Is there a gap in a chain of 4 species with biased exchange?

Each site of an infinite chain has the states |0⟩, |1⟩, |2⟩, |3⟩, and H = Σhᵢ, where hᵢ acts on 2 consecutive sites as 2P₁ + 2P₂ + 3P₃ + 2P₄ + 3P₅ + P₆, with orthogonal projectors on
P₁: 3|01⟩ − |10⟩
P₂: |02⟩ − 4|20⟩
P₃: |03⟩ − 3|30⟩
P₄: 2|12⟩ − 3|21⟩
P₅: |13⟩ − 4|31⟩
P₆: 2|23⟩ − |32⟩
Bound Δ, the infimum of the positive spectrum over all finite defects and domain walls between zero-energy states.

All bounds are rounded outwards (lower ones down, upper ones up). The percentage after “at least” comes from the printed bounds, and is rounded down.

The moves conserve the counts N(1), N(2) and N(3). Up to period 3, the repeating patterns on which no term acts are 0, 1, 2 and 3.

Upper bounds. H maps a finite defect in such patterns only to other shapes and positions of it, and any positive level among these is at least Δ (z is the Bloch phase per step, tried at ±1). A search of hundreds of defects for low levels gave these examples:
- …000 2 000… only hops, in steps of 1. On it 17H = 34 − 8z − 8z⁻¹. At z = 1 this is 18/17.
- …000 1 000… only hops, in steps of 1. On it 5H = 10 − 3z − 3z⁻¹. At z = 1 this is 4/5.
- …111 2 111… only hops, in steps of 1. On it 13H = 26 − 12z − 12z⁻¹. At z = 1 this is 2/13.

On 3 sites, h₁+h₂ splits the strings on which it acts into connected classes. Those with the lowest nonzero levels are:
001 010 100 (and 1 more with this spectrum): [[9,−3,0], [−3,10,−3], [0,−3,1]]/5, eigenvalues 0, 7/5, 13/5
012 021 102 120 201 210: [[2669,−1020,−663,0,0,0], [−1020,1660,0,0,−520,0], [−663,0,351,−520,0,0], [0,0,−520,2760,0,−1020], [0,−520,0,0,4069,−663], [0,0,0,−1020,−663,1751]]/1105, characteristic polynomial x(x − 4)(17x² − 68x + 50)², eigenvalues 0, (34 − 3√34)/17 (×2), (34 + 3√34)/17 (×2), 4
023 032 203 230 302 320: [[156,−68,−80,0,0,0], [−68,85,0,0,−153,0], [−80,0,371,−153,0,0], [0,0,−153,595,0,−68], [0,−153,0,0,479,−80], [0,0,0,−68,−80,354]]/170, eigenvalues 0, 0.889, 1.70, 2.09, 3.28, …
112 121 211 (and 1 more with this spectrum): [[8,−12,0], [−12,26,−12], [0,−12,18]]/13, eigenvalues 0, 14/13, 38/13
123 132 213 231 312 321: [[1564,−442,−1020,0,0,0], [−442,416,0,0,−780,0], [−1020,0,1725,−780,0,0], [0,0,−780,4004,0,−442], [0,−780,0,0,3800,−1020], [0,0,0,−442,−1020,1751]]/1105, eigenvalues 0, 0.638, 1.20, 2.30, 3.79, …
223 232 322 (and 1 more with this spectrum): [[4,−2,0], [−2,5,−2], [0,−2,1]]/5, eigenvalues 0, 3/5, 7/5

Lower bounds. Let εₘ be the least nonzero level of m consecutive terms with open ends. Terms more than 1 apart commute, so their products are ≥ 0, and ‖h‖ ≤ 3. Squaring the block and adding its translates, as Knabe did, then gives Δ ≥ (mεₘ − 3)/(m − 1), which no length below makes positive. A semidefinite program also finds a γ for which H² − γH splits into positive m-term pieces and positive distant products, so Δ ≥ γ.
m | largest matrix | εₘ ≥ | in the class of | unknowns in the program | γ | seconds
2 | 6 | 3/5 | 223 | 6 | 0.153846 | 0.06
3 | 24 | 0.4189 | 1233 | – | not run | 0.03
4 | 60 | 0.3332 | 12333 | – | not run | 0.07
5 | 180 | 0.2796 | 112333 | – | not run | 0.3

A short certificate, checked exactly, is M = {h₁,h₂} + ΣᵢΣ_P aᵢ(P) g(P) Pᵢ ≥ 0, where h = Σg(P) P:
projector | g | a₁, a₂ | g − Σa
P₁ | 2 | 3/2, 9/26 | 2/13
P₂ | 2 | 1/2, 35/26 | 2/13
P₃ | 3 | 3/2, 35/26 | 2/13
P₄ | 2 | 12/13, 12/13 | 2/13
P₅ | 3 | 2, 11/13 | 2/13
P₆ | 1 | 2/7, 51/91 | 2/13
The anticommutators have total weight 1 at distance 1, as in H², and farther terms commute and have products ≥ 0. So the translates of M add up to at most H² − (2/13)H, and Δ ≥ 2/13. On each class of connected states on which a term acts, M is
001 010 100 (and 1 more with this spectrum): [[405,−837,234], [−837,2268,−663], [234,−663,195]]/650, eigenvalues 0, 0.136, 4.28
002 020 200 (and 1 more with this spectrum): [[595,−2588,832], [−2588,11405,−4212], [832,−4212,3536]]/3757, eigenvalues 0, 0.465, 3.67
003 030 300 (and 1 more with this spectrum): [[525,−1926,1053], [−1926,7416,−4914], [1053,−4914,5265]]/1300, eigenvalues 0, 1.09, 9.07
012 021 102 120 201 210: eigenvalues 0, 0.0341, 0.104, 6.32, 6.67, …
013 031 103 130 301 310: eigenvalues 0, 0.926, 1.93, 5.12, 8.80, …
023 032 203 230 302 320: eigenvalues 0, 0.181, 0.875, 2.20, 6.35, …
112 121 211 (and 1 more with this spectrum): [[96,−240,144], [−240,600,−360], [144,−360,216]]/169, eigenvalues 0 (×2), 912/169
113 131 311 (and 1 more with this spectrum): eigenvalues 0, 1.22, 8.31
123 132 213 231 312 321: eigenvalues 0, 0.0103, 0.0840, 3.12, 8.12, …
223 232 322 (and 1 more with this spectrum): [[1020,−1238,364], [−1238,1503,−442], [364,−442,130]]/2275, characteristic polynomial x(56875x² − 66325x + 6), eigenvalues 0, 0.0000905, 1.17

The certificate meets the last defect's level, so Δ = 2/13 exactly. The level ε₅ exceeds Δ by at least 81%.